A sum of squares for a compass model on an open chain of seven sites

Each site has a spin ½ with Pauli matrices X, Y, Z, and a string is a product of these. Enclose the lowest eigenvalue E₀ of
  (a) H = −3X₁X₂ − 3Z₂Z₃ − X₃X₄ − Z₄Z₅ − Y₅Y₆ − 3X₆X₇
  (b) H = −2X₁X₂ − 4Z₂Z₃ − Y₃Y₄ − X₄X₅ − 4Z₅Z₆ − 2X₆X₇
  (c) H = −2X₁X₂ − 2Z₂Z₃ − 2X₃X₄ − Z₄Z₅ − 2X₅X₆ − 2Z₆Z₇

Bounds are rounded outwards (lower ones down, upper ones up). Unless stated otherwise, percentages come from the rounded numbers as printed.

(a) Giving each term its own lowest eigenvalue, E₀ ≥ −12. The aim is to write the energy as a constant plus squares A†A, whose means cannot be negative. In A†A, two strings with real coefficients leave a cross term only if they commute, and a relative factor i reverses that. Take
  A₁ = 3 − Y₅Y₆ − 3X₆X₇
    A₁² = 19 − 6Y₅Y₆ − 18X₆X₇
  A₂ = 2 − 4X₃X₄ − iX₁Y₂Z₃ − 3iX₃Y₄Z₅
    A₂†A₂ = 30 − 16X₃X₄ + 8X₁Y₂Y₃X₄ − 24Z₄Z₅
  A₃ = 9Z₂ − 6Z₃ − 6iX₁Y₂ + iY₃X₄
    A₃†A₃ = 154 − 108Z₂Z₃ − 108X₁X₂ − 12X₃X₄ − 12X₁Y₂Y₃X₄
Let W = 12A₁² + 3A₂†A₂ + 2A₃†A₃, and compare it with the energy term by term:
operator | coefficient in W | in 72H
X₁X₂ | 2·(−108) = −216 | −216
Z₂Z₃ | 2·(−108) = −216 | −216
X₃X₄ | 3·(−16) + 2·(−12) = −72 | −72
Z₄Z₅ | 3·(−24) = −72 | −72
Y₅Y₆ | 12·(−6) = −72 | −72
X₆X₇ | 12·(−18) = −216 | −216
X₁Y₂Y₃X₄ | 3·8 + 2·(−12) = 0 | 0
1 | 12·19 + 3·30 + 2·154 = 626 | 0
So 72H = W − 626. As ⟨W⟩ ≥ 0, E₀ ≥ −313/36 ≥ −8.6945.

For an upper bound, take these blocks side by side (unnormalized, with Z = 1 on ↑):
  |↑↓↑⟩ − 2|↑↓↓⟩ + 2|↓↑↑⟩ − |↓↑↓⟩ on sites 1, 2 and 3, with ⟨X₃⟩ = −4/5, ⟨X₁X₂⟩ = 4/5, ⟨Z₂Z₃⟩ = 3/5
  |↑⟩ − 3|↓⟩ on site 4, with ⟨X₄⟩ = −3/5, ⟨Z₄⟩ = −4/5
  |↑↑↓⟩ − |↑↓↑⟩ − 7|↓↑↑⟩ − 7|↓↓↓⟩ on sites 5, 6 and 7, with ⟨Z₅⟩ = −24/25, ⟨Y₅Y₆⟩ = 7/25, ⟨X₆X₇⟩ = 24/25
A term's mean is the product of its parts' means in the blocks. This gives ⟨H⟩ = −3·(4/5) − 3·(3/5) − (−4/5)·(−3/5) − (−4/5)·(−24/25) − 7/25 − 3·(24/25) = −8.608.

Hence −8.6945 ≤ E₀ ≤ −8.608, a gap of 1.0% of the trial energy's depth below the spectrum's mean (at 0). Numerically (uncertified) E₀ ≈ −8.6454, so the lower bound has 57% of the slack. Of the unrounded lower bound's slack in the ground state, in shares rounded to add up, the squares in turn hold 26%, 54%, 20%.

(b) Term by term, E₀ ≥ −14. Take
  A₁ = 8 − X₄X₅ − 6Z₅Z₆ − 3X₆X₇
    A₁² = 110 − 16X₄X₅ − 96Z₅Z₆ − 48X₆X₇ + 6X₄X₅X₆X₇
  A₂ = 1 − 2Y₃Y₄ − iX₁Y₂Z₃ − iY₃Z₄X₅
    A₂†A₂ = 7 − 4Y₃Y₄ − 4X₁Y₂X₃Y₄ − 4X₄X₅
  A₃ = 6Z₂ − 6Z₃ − 3iX₁Y₂ − iX₃Y₄
    A₃†A₃ = 82 − 72Z₂Z₃ − 36X₁X₂ − 12Y₃Y₄ + 6X₁Y₂X₃Y₄
Let W = 3A₁² + 6A₂†A₂ + 4A₃†A₃:
operator | in W | in 72H
X₁X₂ | 4·(−36) = −144 | −144
Z₂Z₃ | 4·(−72) = −288 | −288
Y₃Y₄ | 6·(−4) + 4·(−12) = −72 | −72
X₄X₅ | 3·(−16) + 6·(−4) = −72 | −72
Z₅Z₆ | 3·(−96) = −288 | −288
X₆X₇ | 3·(−48) = −144 | −144
X₄X₅X₆X₇ | 3·6 = 18 | 0
X₁Y₂X₃Y₄ | 6·(−4) + 4·6 = 0 | 0
1 | 3·110 + 6·7 + 4·82 = 700 | 0
So 72H = W − 700 − 18X₄X₅X₆X₇. As ⟨W⟩ ≥ 0 and no string's mean exceeds 1 in size, E₀ ≥ (−700 − 18)/72 = −359/36 ≥ −9.9723.

For an upper bound, take these blocks side by side:
  3|↑↑↑⟩ + i|↑↑↓⟩ + |↓↓↑⟩ + 3i|↓↓↓⟩ on sites 1, 2 and 3, with ⟨Y₃⟩ = ⟨X₁X₂⟩ = 3/5, ⟨Z₂Z₃⟩ = 4/5
  3|↑⟩ + (−2 + 2i)|↓⟩ on site 4, with ⟨X₄⟩ = −12/17, ⟨Y₄⟩ = 12/17
  3|↑↑↑⟩ + |↑↓↓⟩ − |↓↑↑⟩ − 3|↓↓↓⟩ on sites 5, 6 and 7, with ⟨X₅⟩ = −3/5, ⟨Z₅Z₆⟩ = 4/5, ⟨X₆X₇⟩ = 3/5
This gives ⟨H⟩ = −2·(3/5) − 4·(4/5) − (3/5)·(12/17) − (−12/17)·(−3/5) − 4·(4/5) − 2·(3/5) = −164/17 ≤ −9.6470.

Hence −9.9723 ≤ E₀ ≤ −9.6470, a gap of 3.4% of the trial energy's depth below the spectrum's mean (at 0). Numerically E₀ ≈ −9.7311, so the lower bound has 74% of the slack. The squares hold 19%, 41%, 9%, and the leftover terms 31%.

(c) Term by term, E₀ ≥ −11. Take
  A₁ = 2 − 2X₃X₄ − Z₄Z₅ − iZ₂Y₃X₄
    A₁†A₁ = 10 − 8X₃X₄ − 4Z₄Z₅ − 4Z₂Z₃ − 2Z₂Y₃Y₄Z₅
  A₂ = 3 − 2X₅X₆ − 2Z₆Z₇
    A₂² = 17 − 12X₅X₆ − 12Z₆Z₇
  A₃ = 2 − 5Z₂Z₃ + 4iX₁Y₂Z₃ + iX₃Y₄Z₅
    A₃†A₃ = 46 − 20Z₂Z₃ − 40X₁X₂ + 10Z₂Y₃Y₄Z₅
Let W = 15A₁†A₁ + 10A₂² + 3A₃†A₃:
operator | in W | in 60H
X₁X₂ | 3·(−40) = −120 | −120
Z₂Z₃ | 15·(−4) + 3·(−20) = −120 | −120
X₃X₄ | 15·(−8) = −120 | −120
Z₄Z₅ | 15·(−4) = −60 | −60
X₅X₆ | 10·(−12) = −120 | −120
Z₆Z₇ | 10·(−12) = −120 | −120
Z₂Y₃Y₄Z₅ | 15·(−2) + 3·10 = 0 | 0
1 | 15·10 + 10·17 + 3·46 = 458 | 0
So 60H = W − 458. Thus E₀ ≥ −229/30 ≥ −7.6334.

For an upper bound, take these blocks side by side:
  |↑⟩ − |↓⟩ on site 1, with ⟨X₁⟩ = −1
  3|↑↑↑⟩ + 3|↑↓↓⟩ − 2|↓↑↑⟩ − 5|↓↓↓⟩ on sites 2, 3 and 4, with ⟨X₂⟩ = −42/47, ⟨Z₄⟩ = −21/47, ⟨Z₂Z₃⟩ = 21/47, ⟨X₃X₄⟩ = 38/47
  2|↑↑↓⟩ − |↑↓↑⟩ − 2|↓↑↑⟩ + 6|↓↓↓⟩ on sites 5, 6 and 7, with ⟨Z₅⟩ = −7/9, ⟨X₅X₆⟩ = 28/45, ⟨Z₆Z₇⟩ = 7/9
This gives ⟨H⟩ = −2·(−1)·(−42/47) − 2·(21/47) − 2·(38/47) − (−21/47)·(−7/9) − 2·(28/45) − 2·(7/9) = −5249/705 ≤ −7.4453.

Hence −7.6334 ≤ E₀ ≤ −7.4453, a gap of 2.5% of the trial energy's depth below the spectrum's mean (at 0). Numerically E₀ ≈ −7.5129, so the lower bound has 64% of the slack. The squares hold 42%, 32%, 26%.